The monomer–dimer gas on a three-dimensional net with coordination 4 and 6

The infinite net has sites A to E in each cell (r₁,r₂,r₃). The bonds are A–B, A–C, A–C(−1,0,0), A–D(0,0,−1), A–D(−1,0,−1), A–E(0,0,−1), B–C(0,1,0), B–D, B–E(0,1,−1), C–D, C–E, C–E(1,0,0) and their translates, where a bare letter means cell 0. Dimers cover bonds, no two sharing a site, with activity z = 1. Bound the pressure p = lim (ln Z)/N per site.

Bounds are rounded outwards (lower ones down, upper ones up). Gaps and percentages come from the printed numbers.

By Heilmann–Lieb the matching polynomial's roots are real, with squares x ≤ 4(6 − 1) = 20. So p is the mean of g(x) = ½ ln(1 + x), whose derivatives alternate in sign. By Godsil, ⟨xᵏ⟩ counts closed walks of length 2k on the tree of self-avoiding paths.

From A or C, the paths of 1, 2, … steps number 6, 22, 84, 322, 1212, and the closed walks of 2, 4, … steps 6, 6² + 4×3 + 2×5 = 58, 6³ + 2×6×22 + 4×3² + 2×5² + 84 = 650, then 7858 and 99534.
From B, the paths of 1, 2, … steps number 4, 16, 68, 256, 952, and the closed walks of 2, 4, … steps 4, 4² + 2×5 + 2×3 = 32, 4³ + 2×4×16 + 2×5² + 2×3² + 68 = 328, then 3792 and 46904.
From D or E, the paths of 1, 2, … steps number 4, 18, 70, 258, 1004, and the closed walks of 2, 4, … steps 4, 4² + 3×5 + 3 = 34, 4³ + 2×4×18 + 3×5² + 3² + 70 = 362, then 4274 and 53486.
With six rings of 4 bonds per cell, the mean first departs from that on the tree of all non-reversing paths at k = 4: 28104/5 − 8×6/5 = 28056/5.

For k = 0, 1, …, the moments mₖ = ⟨xᵏ⟩ begin 1, 24/5, 216/5, 2352/5, 28056/5, 352944/5, 919476, 61377536/5. The means of (20 − x)xᵏ begin 76/5, 264/5, 1968/5, 18984/5, 208176/5, 492300.

A Gauss, Radau or Lobatto rule replaces the spectrum by a few weighted nodes with the same moments up to order K, fixing none, one or both ends of x's range as nodes. The others are the roots of a polynomial that is orthogonal under the weight which vanishes at those ends. The rule integrates a Hermite interpolant of g, whose remainder has one sign, so rules with a node at 0 give lower bounds and the others upper bounds.
K = 1: Lobatto gives (19/25) g(0) + (6/25) g(20), so p ≥ 0.365.
   Gauss gives g(24/5), so p ≤ 0.879.
K = 2: Radau gives (7/15) g(0) + (8/15) g(9), so p ≥ 0.614.
   Radau gives (722/785) g(66/19) + (63/785) g(20) ≈ 0.6890 + 0.1222, so p ≤ 0.812.
K = 3: Lobatto gives (416/1025) g(0) + 0.5646 g(82/11) + (17/575) g(20) ≈ 0 + 0.6026 + 0.0450, so p ≥ 0.647.
   Gauss, from the roots of 21x² − 274x + 408, gives (343/505) g(12/7) + (162/505) g(34/3) ≈ 0.3391 + 0.4030, so p ≤ 0.743.
K = 4: Radau, from the roots of 17x² − 287x + 917, gives 0.2986 g(0) + 0.4854 g(4.280) + 0.2160 g(12.60) ≈ 0 + 0.4038 + 0.2819, so p ≥ 0.685.
   Radau, from the roots of 832x² − 9617x + 11862, gives 0.6241 g(1.404) + 0.36516 g(10.155) + 0.010785 g(20) ≈ 0.2737 + 0.4404 + 0.0164, so p ≤ 0.731.
K = 5: Lobatto, from the roots of 659x² − 10184x + 28529, gives 0.2722 g(0) + 0.4696 g(3.676) + 0.2543 g(11.78) + 0.003948 g(20) ≈ 0 + 0.362 + 0.324 + 0.006, so p ≥ 0.692.
   Gauss, from the roots of 1369x³ − 28504x² + 144199x − 104760, gives 0.49610 g(0.8698) + 0.34885 g(6.579) + 0.15505 g(13.37) ≈ 0.1552 + 0.3533 + 0.2066, so p ≤ 0.716.
K = 6: Radau, from the roots of 8730x³ − 215657x² + 1491677x − 2496077, gives 0.21867 g(0) + 0.40298 g(2.463) + 0.26186 g(8.370) + 0.11649 g(13.87) ≈ 0 + 0.250 + 0.293 + 0.157, so p ≥ 0.700.
   Radau, from the roots of 1164810x³ − 22593968x² + 103519933x − 65487978, gives 0.4627 g(0.7509) + 0.3504 g(5.852) + 0.1855 g(12.79) + 0.001433 g(20) ≈ 0.1296 + 0.3372 + 0.2434 + 0.0022, so p ≤ 0.713.

Gaps are relative to the last row's midpoint, p ≈ 0.706, and some odd K are skipped.
K | p ≥ | p ≤ | gap/p
6 | 0.700 | 0.713 | 1.8%
7 | 0.7019 | 0.7084 | 0.92%
8 | 0.7041 | 0.7076 | 0.50%
10 | 0.7052 | 0.7063 | 0.16%
12 | 0.70551 | 0.70584 | 0.047%
These rules and 12 exact moments took 2 s. The Mayer series begins 12/5 − 54/5 + 392/5 − 3507/5 ≈ −631.4, with growing terms. Over a range of z, K = 8 gives:
z | p ≥ | p ≤
1/4 | 0.331810 | 0.331856
1/2 | 0.49878 | 0.49933
1 | 0.7041 | 0.7076
2 | 0.940 | 0.954
4 | 1.198 | 1.233
10 | 1.558 | 1.640

The covered share of the sites is ρ = ⟨zx/(1 + zx)⟩. Its derivatives in x alternate too, and the rules without the top node are Padé approximants. These are the first few.
ρ ≤ 24z/(5 + 24z) ≤ 0.8276
ρ ≥ 24z/(5 + 45z) = 0.4800
ρ ≤ (504z + 2040z²)/(105 + 1370z + 2040z²) ≤ 0.7238
ρ ≥ (408z + 3216z²)/(85 + 1435z + 4585z²) ≥ 0.5936
ρ ≤ (32856z + 388392z² + 523800z³)/(6845 + 142520z + 720995z² + 523800z³) ≤ 0.6779
K = 12 gives 0.6475 ≤ ρ ≤ 0.6496. The Bethe approximation, which ignores rings, gives p ≈ 0.70502, and that lies 0.069% of p below the lower bound.